XY square pyramid of five spins with a mode that reaches three spins

With Pauli matrices X, Y, Z, and no cut-off on the quanta, whose energy is the unit,
H = h + a†a + gV(a + a†), g = 0.3,
h = −0.25(X₁X₂ + Y₁Y₂ + X₁X₃ + Y₁Y₃ + X₁X₄ + Y₁Y₄ + X₁X₅ + Y₁Y₅ + X₂X₃ + Y₂Y₃ + X₂X₅ + Y₂Y₅ + X₃X₄ + Y₃Y₄ + X₄X₅ + Y₄Y₅),
V = Z₂ + Z₃ + Z₅.
Enclose the lowest energy E.

Bounds are rounded outwards (lower ones down, upper ones up). Gaps come from the printed numbers.

h has the lowest level −2.43649. With |A|² = A†A, dropping |a + gV|² leaves h − 0.09V² ≥ −2.627, where
V² = 3 + 2(Z₂Z₃ + Z₂Z₅ + Z₃Z₅).
The bound ignores the commutators
C = [h, V] = 0.5i(X₁Y₂ − Y₁X₂ + X₁Y₃ − Y₁X₃ + X₁Y₅ − Y₁X₅ − X₃Y₄ + Y₃X₄ + X₄Y₅ − Y₄X₅),
D = [V, C] = X₁X₂ + Y₁Y₂ + X₁X₃ + Y₁Y₃ + X₁X₅ + Y₁Y₅ + X₃X₄ + Y₃Y₄ + X₄X₅ + Y₄Y₅,
C†C = 2.5 − 0.5(Z₁Z₂ + Z₁Z₃ + Z₁Z₅ − X₂X₃ − Y₂Y₃ − X₂X₅ − Y₂Y₅ + Z₃Z₄ + Z₄Z₅) + X₁X₄ + Y₁Y₄ + X₃X₅ + Y₃Y₅ − 0.5(X₁Y₂X₃Y₄ − X₁Y₂Y₃X₄ − Y₁X₂X₃Y₄ + Y₁X₂Y₃X₄ − X₁Y₂X₄Y₅ + X₁Y₂Y₄X₅ + Y₁X₂X₄Y₅ − Y₁X₂Y₄X₅ + X₁X₃Y₄Y₅ + X₁Y₃Y₄X₅ + Y₁X₃X₄Y₅ + Y₁Y₃X₄X₅) + X₁Y₃X₄Y₅ + Y₁X₃Y₄X₅.

Eigenstates have ⟨[H, Va]⟩ = ⟨(C − V)a − gV²⟩ = 0. Adding cg times this and its adjoint turns the square into |a + g(1 − c)V − gcC|², and leaves h − g²[(1 + c²)V² − c(1 − c)D + c²C†C]. Its lowest level, a lower bound on E for any c, is at least −2.584 at c = 0.1, −2.573 at 0.15, −2.568 at 0.2, −2.570 at 0.25 and −2.578 at 0.3 (near the best of eleven values tried, 20 ms in all). For c = 0.2 the operator is
h − 0.0936V² + 0.0144D − 0.0036C†C = −0.2898 − 0.2356(X₁X₂ + Y₁Y₂ + X₁X₃ + Y₁Y₃ + X₁X₅ + Y₁Y₅ + X₃X₄ + Y₃Y₄ + X₄X₅ + Y₄Y₅) + 0.0018(Z₁Z₂ + Z₁Z₃ + Z₁Z₅ + Z₃Z₄ + Z₄Z₅) − 0.2536(X₁X₄ + Y₁Y₄) − 0.2518(X₂X₃ + Y₂Y₃ + X₂X₅ + Y₂Y₅) − 0.1872(Z₂Z₃ + Z₂Z₅ + Z₃Z₅) − 0.0036(X₃X₅ + Y₃Y₅) + 0.0018(X₁Y₂X₃Y₄ − X₁Y₂Y₃X₄ − Y₁X₂X₃Y₄ + Y₁X₂Y₃X₄ − X₁Y₂X₄Y₅ + X₁Y₂Y₄X₅ + Y₁X₂X₄Y₅ − Y₁X₂Y₄X₅ + X₁X₃Y₄Y₅ + X₁Y₃Y₄X₅ + Y₁X₃X₄Y₅ + Y₁Y₃X₄X₅) − 0.0036(X₁Y₃X₄Y₅ + Y₁X₃Y₄X₅).

The adiabatic bound works with the coordinate q = (a + a†)/2 instead. The zero-point energy of an oscillator of frequency κ gives a†a ≥ (1 − κ²)q² − (1 − κ)/2, and what is left can be minimized at each q. The lowest level of h + 0.6qV is concave in q, so it lies above its chords, and its slope is at most 1.8 in size. At q = 0, ±0.2, …, ±1.2 it is at least −2.437, −2.522, −2.629, −2.757, −2.908, −3.083, −3.282. With κ = 0.65 the worst piece is −2.304 − 0.755q + 0.5775q² − 0.175, at q ≈ 0.654, so E ≥ −2.726. A finer and wider grid gives −2.724 at κ = 0.65, and a coherent state at q = 0.25 gives E ≤ −2.483.

Ritz gives −2.515 with 1 quantum, −2.5294 with 2 and −2.532010 with 4. From below, E ≥ x if every 32×32 pivot Fₙ = h + n − x − (n + 1)g²VFₙ₊₁⁻¹V is positive, where a completed square shows Fₙ ≥ n/2 for large n. With that and Ritz at 15 quanta, E is in [−2.5320492, −2.5320491] (60 ms). Relative to the shift from h's level (≈ 0.0956) the gaps are 99% (square), 38% (commutator) and 201% (adiabatic).

uncertified means | h | V² | D | C†C
lowest level at c = 0 | −2.41 | 2.46 | 6.25 | 6.05
at c = 0.2 | −2.41 | 2.45 | 6.23 | 6.11
Ritz state, with ⟨a†a⟩ ≈ 0.088 | −2.38 | 2.34 | 6.05 | 6.43

As g varies, with the lower bounds on the left:
g | square | commutator (c) | adiabatic (κ) | E | coherent state
0.075 | −2.447 | −2.444 (0.2) | −2.489 (0.94) | [−2.442, −2.441] | −2.438
0.15 | −2.480 | −2.465 (0.2) | −2.552 (0.88) | [−2.457, −2.456] | −2.445
0.225 | −2.537 | −2.504 (0.2) | −2.630 (0.75) | [−2.486, −2.485] | −2.459
0.3 | −2.627 | −2.568 (0.2) | −2.724 (0.65) | [−2.533, −2.532] | −2.483
0.45 | −2.983 | −2.864 (0.2) | −3.201 (0.15) | [−2.771, −2.770] | −2.741
0.6 | −4.093 | −4.060 (0.1) | −4.472 (0.1) | [−4.008, −4.007] | −3.990